An acceptor in a spherical valence band under uniaxial strain

The Luttinger parameters are γ₁ = 1 and γ₂ = γ₃ = 0.1. With spin-3/2 matrices J, in effective atomic units, H = 0.625p² − 0.1(p·J)² + J_z² − 1/r. Enclose E, the lowest level with F_z = L_z + J_z = 3/2 and odd parity, in the 3D continuum.

Bounds are rounded outwards (lower ones down, upper ones up). Gaps and percentages come from the printed numbers.

The bands' inverse masses are 0.8 and 1.2. At p = 0 the states J_z = 3/2, 1/2, −1/2, −3/2 have energies 2.25, 0.25, 0.25 and 2.25, so the lowest edge is E₀ = 0.25. The kinetic energy is ½p·Gp for a 12×12 matrix G, whose symmetric choice has eigenvalues 0.6 (×4), 1.1 (×6) and 1.5 (×2). The momenta commute, so 0.2iε_abc J_c can be added to G_ab for free, which makes them 0.8 (×10) and 2 (×2).

The kinetic energy is at least 0.4p², and the sector's lowest Coulomb level has n = 2, so E ≥ −1/(2·0.8·2²) + 0.25 ≥ 0.0937. From above, the trial function r e^(−λr) with nℓ, m, spin = 2p, 1, 1/2 has ⟨H⟩ = 0.48λ² − 0.5λ + 0.25, and λ = 0.52 gives E ≤ 0.1198.

To prove E ≥ ε, show that H − ε has no negative eigenvalue. For a share t of the kinetic energy, write H − ε = [t(p² + λ²)/2 − 1/r] + W. The bracket is diagonal in the Sturmians, which are Coulomb functions with the common exponent λ and ⟨1/r⟩ = 1. Its entries are tλn − 1, with n = radial nodes + ℓ + 1, so only the first few are negative. W is a sum of squares ‖Xψ‖². Projecting each Xψ on a few Sturmians can only lower it, and leaves a finite matrix (Bazley–Fox).

Now every square is projected on n ≤ N + 1 and ℓ ≤ max ℓ + 1. The upper bound is Rayleigh–Ritz's on n ≤ N, with its own λ, and both are checked in interval arithmetic.
N | max ℓ | functions | λ | t | lower | upper | gap/binding | seconds, given λ
2 | 1 | 2 | 0.6 | 0.76 | 0.1125 | 0.1200 | 0.057 | 0.1
3 | 2 | 4 | 0.6 | 0.73 | 0.1167 | 0.1197 | 0.023 | 0.1
4 | 3 | 10 | 0.8 | 0.41 | 0.11821 | 0.11878 | 0.0043 | 0.09
6 | 5 | 26 | 1 | 0.26 | 0.118526 | 0.118591 | 4.9e-4 | 0.1
8 | 6 | 46 | 1 | 0.26 | 0.118564 | 0.1185771 | 1.0e-4 | 0.1
11 | 7 | 92 | 1.2 | 0.18 | 0.1185726 | 0.11857468 | 1.6e-5 | 0.1
15 | 8 | 148 | 1.5 | 0.11 | 0.11857417 | 0.118574516 | 2.6e-6 | 0.3
21 | 9 | 280 | 1.5 | 0.11 | 0.118574471 | 0.118574503 | 2.4e-7 | 0.4
The binding energy obeys 0.131425497 ≤ E₀ − E ≤ 0.131425529, and relative gaps use its lower end. The earlier lower bound falls short of the best upper one by 19% (heaviest mass).

At N = 11 and ε = 0.1185726, W = ½p·(G − 0.18)p + diag(2.0018274, 0.0018274, 0.0018274, 2.0018274).

Keeping only the lowest angular momenta, at N = 11 and the same λ, with t searched afresh:
max ℓ | its weight in ψ at N = 21 (uncertified) | lower | upper
1 | 0.99662 | 0.1115 | 0.1197
3 | 0.00337 | 0.118559 | 0.1185782
5 | 9.3e-6 | 0.1185726 | 0.11857469

The best Ritz function's moments (uncertified), with the first trial's in brackets, are ⟨1/r⟩ ≈ 0.264 (0.260), ⟨r⟩ ≈ 4.75 (4.81), ⟨p²⟩ ≈ 0.280 (0.270), ⟨J_z⟩ ≈ 0.500 (0.500) and ⟨J_z²⟩ ≈ 0.251 (0.250).

Other levels, bounded the same way:
sector | level | lower | upper | level − E ≥ | ≤
F_z = 3/2, even | 1 | 0.19074 | 0.19075 | 0.07216 | 0.07218
F_z = 1/2, even | 1 | −0.25991 | −0.25987 | −0.37849 | −0.37844
F_z = 1/2, odd | 1 | 0.11854 | 0.11856 | −0.00004 | −0.00001

Varying the coefficient of J_z²:
coefficient of J_z² | E₀ | binding at least | at most
0 | 0 | 0.15119 | 0.15121
0.5 | 0.125 | 0.13189 | 0.13192
1 | 0.25 | 0.13142 | 0.13143
2 | 0.5 | 0.13113 | 0.13116
4 | 1 | 0.13098 | 0.13100